Necessary and sufficient conditions for the well r²e^(−r²) to bind

In the continuum in three dimensions, H = −∇² − g v(r) (ħ = 1, mass ½), with v(r) = r²e^(−r²). For angular momenta ℓ = 0, 1, 2, 3, 4, 5 and 12, bound the coupling at which the first bound state appears.

Bounds and their coefficients are rounded outwards (lower bounds down, sufficient couplings up). The table of lower bounds and the errors come from the printed numbers.

With t = ln r and λ = ℓ + ½, a sector binds exactly when some w(t), which stands for √r times the radial function, has ∫(w′² + λ²w²) dt < g∫q w² dt, where q = r²v. Hölder's inequality and the sharp Sobolev inequality on the line then require g^p I(p) ≥ C(2λ)^(2p−1), with I(p) = ∫q^p dt and C = p^p Γ(p)²/((p − 1)^(p−1) Γ(2p)) (Glaser–Martin–Grosse–Thirring). p = 1 is Bargmann's condition.

I(1) = ∫ r³e^(−r²) dr = 1/2 = 0.5, so g ≥ 4λ
I(5/4) = ∫ r⁴e^(−5r²/4) dr = 0.096√5 √π ≈ 0.380479, so g ≥ 5.5859λ^(6/5)
I(3/2) = ∫ r⁵e^(−3r²/2) dr = 8/27 ≈ 0.296296, so g ≥ 5.7459λ^(4/3)
I(2) = ∫ r⁷e^(−2r²) dr = 3/16 = 0.1875, so g ≥ 16λ^(3/2)/3
I(3) = ∫ r¹¹e^(−3r²) dr = 20/243 ≈ 0.0823045, so g ≥ 4.4391λ^(5/3)
I(4) = ∫ r¹⁵e^(−4r²) dr = 315/8192 ≈ 0.0384521, so g ≥ 3.8748λ^(7/4)
I(6) = ∫ r²³e^(−6r²) dr = 1925/209952 ≈ 0.00916876, so g ≥ 3.2612λ^(11/6)
p → ∞ is Hardy's bound. q peaks at r ≈ 1.41, where dq/dr = (4r³ − 2r⁵)e^(−r²) vanishes, and q ≤ 0.54135 gives g ≥ 1.8472λ².

The resulting lower bounds on g are:
ℓ | p = 1 | 5/4 | 3/2 | 2 | 3 | 4 | 6 | ∞
0 | 2.00 | 2.431 | 2.28 | 1.88 | 1.39 | 1.15 | 0.915 | 0.461
1 | 6.00 | 9.08 | 9.86 | 9.79 | 8.72 | 7.87 | 6.85 | 4.15
2 | 10.0 | 16.7 | 19.4 | 21.08 | 20.44 | 19.2 | 17.4 | 11.5
3 | 14.0 | 25.1 | 30.5 | 34.9 | 35.81 | 34.7 | 32.4 | 22.6
4 | 18.0 | 33.9 | 42.6 | 50.9 | 54.44 | 53.87 | 51.3 | 37.4
5 | 22.0 | 43.2 | 55.7 | 68.7 | 76.07 | 76.53 | 74.2 | 55.8
12 | 50.0 | 115 | 166 | 235 | 298 | 321 | 334.4 | 288

Martin's s-wave condition is g² ∫v dr ∫r²v dr ≥ 1. Here ∫v dr = √π/4 ≈ 0.443113 and ∫r²v dr = 3√π/8 ≈ 0.664670, so g ≥ 1.84.

Any trial w gives a sufficient coupling, the left side's integral over the right's. Calogero's has a kink at r = R, and the Sobolev optimizers are smooth.
ℓ = 0: √min(r/R, R/r) with R = 1.3 gives 1/0.37717, or 2.66. √sech(ln(r/1.3)) gives (3π/8)/0.467035, or 2.523.
ℓ = 1: min(r/R, R/r)^(3/2) with R = 1.4 gives 3/0.24384, or 12.4. √sech(3 ln(r/1.3)) gives (9π/8)/0.349603, or 10.110.
ℓ = 2: min(r/R, R/r)^(5/2) with R = 1.4 gives 5/0.17646, or 28.4. sech(5 ln(r/1.3)/2) gives (20/3)/0.312531, or 21.34.
ℓ = 3: min(r/R, R/r)^(7/2) with R = 1.4 gives 7/0.13667, or 51.3. sech²(7 ln(r/1.3)/4) gives (56/5)/0.308273, or 36.34.
ℓ = 4: min(r/R, R/r)^(9/2) with R = 1.4 gives 9/0.11083, or 81.3. sech²(9 ln(r/1.4)/4) gives (72/5)/0.262855, or 54.79.
ℓ = 5: min(r/R, R/r)^(11/2) with R = 1.4 gives 11/0.092891, or 118.5. sech³(11 ln(r/1.4)/6) gives (704/35)/0.260727, or 77.15.
ℓ = 12: min(r/R, R/r)^(25/2) with R = 1.4 gives 25/0.042763, or 585. sech⁵(5 ln(r/1.4)/2) gives (12800/231)/0.164761, or 336.32.

A validated node count gives the true thresholds, and relative errors are measured from the middle of its interval. The table has them for the better upper bound and for the best finite p above. Its last columns share out the latter's loss, unless that is negligible, between the two inequalities, in the true state (uncertified).
ℓ | between | upper bound's error | p | its error | Hölder's share | Sobolev's
0 | 2.4444 and 2.4445 | 3.2% | 5/4 | 0.55% | 86% | 14%
1 | 10.0229 and 10.0230 | 0.87% | 3/2 | 1.6% | 67% | 33%
2 | 21.225 and 21.226 | 0.54% | 2 | 0.69% | 72% | 28%
3 | 36.082 and 36.083 | 0.71% | 3 | 0.76% | 66% | 34%
4 | 54.609 and 54.610 | 0.33% | 3 | 0.31% | 74% | 26%
5 | 76.814 and 76.815 | 0.44% | 4 | 0.37% | 64% | 36%
12 | 335.542 and 335.543 | 0.23% | 6 | 0.34% | 57% | 43%